Casimir bounds for Mn₆ as a 6-site fragment of the face-centred cubic lattice

Sites 1, 2, 3, 5, 6 are Mn²⁺ (s = 5/2); site 4 is Mn³⁺ (s = 2). H = Σ J Sᵢ·Sⱼ over 10 bonds (model values, cm⁻¹):
J = 6 on 2–4, 3–4, 4–5, 4–6
J = 1 on 1–2, 1–3, 2–3, 2–5, 3–6, 5–6
Bound E₀, the lowest of its 38,880 energies, by splitting H into solvable pieces.

Bounds are rounded outwards (lower ones down, upper ones up). Gaps, the slack and its shares come from the printed numbers.

If H is a sum of pieces, E₀ is at least the sum of their lowest eigenvalues. S(A) sums the spins on the sites A, so S(A)² = Σ s(s+1) + 2Σ Sᵢ·Sⱼ. Two such spins of sizes a and b, coupled to c (written a ⊗ b → c), have S(A)·S(B) = [c(c+1) − a(a+1) − b(b+1)]/2. Images are under (2 3)(5 6).

Minimizing each bond, E₀ ≥ −6×(5/2)×(5/2 + 1) − 4×6×2×(5/2 + 1) = −220.5. That would need S₂·S(1,3,4,5) = −3×8.75 − 7 = −33.25, below its minimum −26.25.

A star is a site with some of its neighbours. A linear program shares the couplings among stars:
  0.5 S₂·S(1,3,4,5) ≥ −0.5×(5/2)×(19/2 + 1) = −13.125; likewise S₃·S(1,2,4,6)
  5.5 S₄·S(2,3,5,6) ≥ −5.5×2×(10 + 1) = −121
  0.5 S₅·S(2,4,6) ≥ −0.5×(5/2)×(7 + 1) = −10; likewise S₆·S(3,4,5)
  0.5 S₁·S(2,3) ≥ −0.5×(5/2)×(5 + 1) = −7.5
Pairs in several pieces get their full J: 2×0.5 = 1 on 1–2, 2–3, 2–5, 5–6; 5.5 + 0.5 = 6 on 2–4, 4–5 (and pairs equivalent by symmetry). So E₀ ≥ −2×13.125 − 121 − 2×10 − 7.5 = −174.75. No weights do better: ⟨Sᵢ·Sⱼ⟩ = −7.5 on 1–2, 1–3, 2–3; −5 on 2–4, 3–4; −6.25 on 2–5, 3–6; −6 on 4–5, 4–6; −7.75 on 5–6 obeys all such inequalities at this energy. But it makes S(1,2,3)² = 26.25 + 2×(−3×7.5) = −18.75, below its minimum 0.75.

Adding triangles:
  3 S₄·S(2,3,5,6) ≥ −3×2×(10 + 1) = −66
  S₄·S(2,3,5) ≥ −2×(15/2 + 1) = −17; likewise S₄·S(2,3,6)
  0.5 S(1,2,3)² ≥ 0.5×(1/2)×(3/2) = 0.375
  0.5 S(2,4,5)² ≥ 0; likewise S(3,4,6)²
  0.5 S(4,5,6)² ≥ 0
Pairs in several pieces get their full J: 3 + 3×1 = 6 on 2–4, 4–5 (and pairs equivalent by symmetry). Subtract the squares' s(s+1) terms, 1.5×6 + 4.5×8.75 = 48.375. So E₀ ≥ −66 − 2×17 + 0.375 − 48.375 = −148. Bicliques such as S(2,6)·S(3,4,5) gain nothing.

S(A)², S(B)² and S(A)·S(B) commute, so mixed pieces are solvable too, bonded or not:
  6 S₄·S(2,3,5,6) + 0.5 S(2,3,5,6)² is least at 2 ⊗ 10 → 8: 6×(−22) + 0.5×110 = −77
  S₁·S(2,3) ≥ −(5/2)×(5 + 1) = −15
  −S₂·S₆ ≥ −(5/2)×(5/2) = −6.25; likewise S₃·S₅
Pairs in several pieces get their full J: 1 − 1 = 0 on 2–6 (and pairs equivalent by symmetry). Subtract the squares' s(s+1) terms, 2×8.75 = 17.5. So E₀ ≥ −77 − 15 − 2×6.25 − 17.5 = −122.

Any state's mean energy bounds E₀ from above. A collinear state with 2, 3, 5, 6 down frustrates 2–3, 2–5, 3–6, 5–6 and gives −4×30 − 2×6.25 + 4×6.25 = −107.5. In a coupled state Sᵢ acts as gᵢS(A) (projection theorem), with g = 1 at first. Joining A to B adds the energy K times the product S(A)·S(B), where K = Σ J gᵢgⱼ over the bonds between them:
  Align S(1,4) to 9/2: g = 4/9 for s = 2 and 5/9 for s = 5/2.
  Align S(2,3,5,6) to 10: g = 1/4, inner bonds 4×1×6.25 = 25.
  S(1,4) with S(2,3,5,6), 9/2 ⊗ 10 → 11/2: product (35.75 − 24.75 − 110)/2 = −49.5, K = 2×1×(1/4)×(5/9) + 4×6×(1/4)×(4/9) = 53/18, energy −145.75.
So E₀ ≤ 25 − 145.75 = −120.75, with S = 11/2.

method | certified E₀ | relative gap to −121.170
10 bonds | ≥ −220.50 | 82%
+ 42 stars | ≥ −174.75 | 44%
+ 5 triangles | ≥ −148.00 | 22%
+ 8 bicliques | ≥ −148.00 | 22%
4 pieces as above | ≥ −122.00 | 0.68%
SDP, ⟨O†O⟩ ≥ 0 for O linear in the spins (9 moments, <0.1 s) | ≥ −156.40 | 29%
SDP, O quadratic (75 moments, <0.1 s) | ≥ −121.199 | 0.024%
collinear | ≤ −107.50 | 11%
coupled | ≤ −120.75 | 0.35%
diagonalization (blocks ≤ 530, 0.3 s) | −121.171 to −121.170 | 0

Uncertified ⟨Sᵢ·Sⱼ⟩, averaged over images, in the ground state (coupled state in brackets): −7.22 (−6.88) on 1–2, 6.25 (6.25) on 2–3, −5.46 (−5.50) on 2–4, 6.16 (6.25) on 2–5, −5.50 (−5.50) on 4–5, 6.25 (6.25) on 5–6. The last split's slack, −121.17 + 122 = 0.83, divides among its pieces by how far their means in that state (from unrounded correlations) exceed their minima:
piece | mean | minimum | share with images
S₁·S(2,3) | −14.435 | −15 | 68%
−S₂·S₆ | −6.157 | −6.25 | 22%
6 S₄·S(2,3,5,6) + 0.5 S(2,3,5,6)² | −76.921 | −77 | 10%

Diagonalization finds S = 11/2 for the ground state. It puts other total spins, led by 9/2, above −118.20, so at least 2.97 cm⁻¹ higher.